Spectral gap of a quantum graph with 14 vertices and 15 wires

The wires are AB, AC, AE, BJ, BK, CD, CE, DF, DL, EG, GH, GI, HJ, HM, JN of length 1. The Hamiltonian is −d²/dx², with ψ continuous and outgoing slopes that add up to zero at each vertex, so λ₁ = 0. Bound the gap λ₂. Then enclose the next levels.

Bounds are rounded outwards (lower ones down, upper ones up). Percentages and ratios come from the printed bounds.

Cutting BK, CD, DF, DL, GI, HM or JN disconnects the graph, so rearrangement compares it only with an interval of the same length 15 (Nicaise): λ₂ ≥ π²/225 ≥ 0.0438.

From above, take ψ linear on each wire, with A = 1, B = −3, C = 5, D = 11, E = 1, F = 12, G = −3, H = −6, I = −4, J = −6, K = −4, L = 12, M = −7, N = −7.

wire | ℓ | ∫ψ′² | ∫ψ | ∫ψ²
AB | 1 | 16 | −1 | 7/3
AC | 1 | 16 | 3 | 31/3
AE | 1 | 0 | 1 | 1
BJ | 1 | 9 | −9/2 | 21
BK | 1 | 1 | −7/2 | 37/3
CD | 1 | 36 | 8 | 67
CE | 1 | 16 | 3 | 31/3
DF | 1 | 1 | 23/2 | 397/3
DL | 1 | 1 | 23/2 | 397/3
EG | 1 | 16 | −1 | 7/3
GH | 1 | 9 | −9/2 | 21
GI | 1 | 1 | −7/2 | 37/3
HJ | 1 | 0 | −6 | 36
HM | 1 | 1 | −13/2 | 127/3
JN | 1 | 1 | −13/2 | 127/3
all | 15 | 124 | 1 | 1636/3

With its mean removed, λ₂ ≤ 124/(1636/3 − 1²/15) = 1860/8179 ≤ 0.2275.

On all such functions, ∫ψ′² − 0.21∫ψ² has the diagonal (2.79, 2.79, 2.79, 2.79, 2.79, 0.93, 2.79, 2.79, 0.93, 2.79, 0.93, 0.93, 0.93, 0.93) and the off-diagonals −1.035 for ℓ = 1. Of its pivots 2.79, 2.41, 2.34, 2.33, 1.23, 0.402, 1.77, 2.18, 0.156, −0.188, 11.3, 0.768, 0.331, 0.149, one is negative, so these functions' gap exceeds 0.21. The rest of a general ψ vanishes at the vertices, adds its energy without a cross term, and costs at least π². By Cauchy–Schwarz, 1/λ₂ ≤ 1/0.21 + 1/π², so λ₂ ≥ 0.2056. Dividing the wires into equal elements, the same two arguments give:

length | nodes | lower | upper | width/upper | time
1 | 14 | 0.2199 | 0.2250 | 2.3% | 1 ms
1/2 | 29 | 0.2206 | 0.2220 | 0.63% | 2 ms
1/4 | 59 | 0.22083 | 0.22115 | 0.14% | 3 ms
1/8 | 119 | 0.220873 | 0.220952 | 0.036% | 9 ms

On a wire of length ℓ, a solution of energy k² is fixed by its end values, which allows an exact count. The number of levels below k² is Σ⌊kℓ/π⌋ plus the number of negative Gaussian pivots of the vertex matrix with diagonal Σ cot kℓ and off-diagonals −1/sin kℓ.

Here every kℓ is below π, so only the pivots count.

k | pivots, A to N | count
0.46998 | 5.91, 5.08, 4.95, 4.92, 2.51, 0.817, 3.58, 4.55, 0.201, −4.59, 4.70, 1.34, 0.603, 0.00017 | 1
0.46999 | 5.91, 5.08, 4.95, 4.92, 2.51, 0.817, 3.58, 4.55, 0.201, −4.59, 4.69, 1.34, 0.603, −8.2×10⁻⁵ | 2

The count alone gives 0.2208812 ≤ λ₂ ≤ 0.2208907, and its lower bound is 5.0 times the first one.

The same count encloses the next levels, here beside Friedlander's lower bound (nπ/30)² and the levels ((n − 1)π/15)² of an interval, which are no bound in general.

n | Friedlander | interval | lower | upper
3 | 0.0986 | 0.175 | 0.5519 | 0.5520
4 | 0.175 | 0.395 | 0.6915 | 0.6916
5 | 0.274 | 0.702 | 1.342 | 1.343
6 | 0.394 | 1.10 | 1.398 | 1.399
7 | 0.537 | 1.58 | 2.467 | 2.468
8 | 0.701 | 2.15 | 3.264 | 3.266
9 | 0.888 | 2.81 | 3.361 | 3.363
10 | 1.09 | 3.55 | 3.894 | 3.896
11 | 1.32 | 4.39 | 4.891 | 4.893
12 | 1.57 | 5.31 | 5.808 | 5.810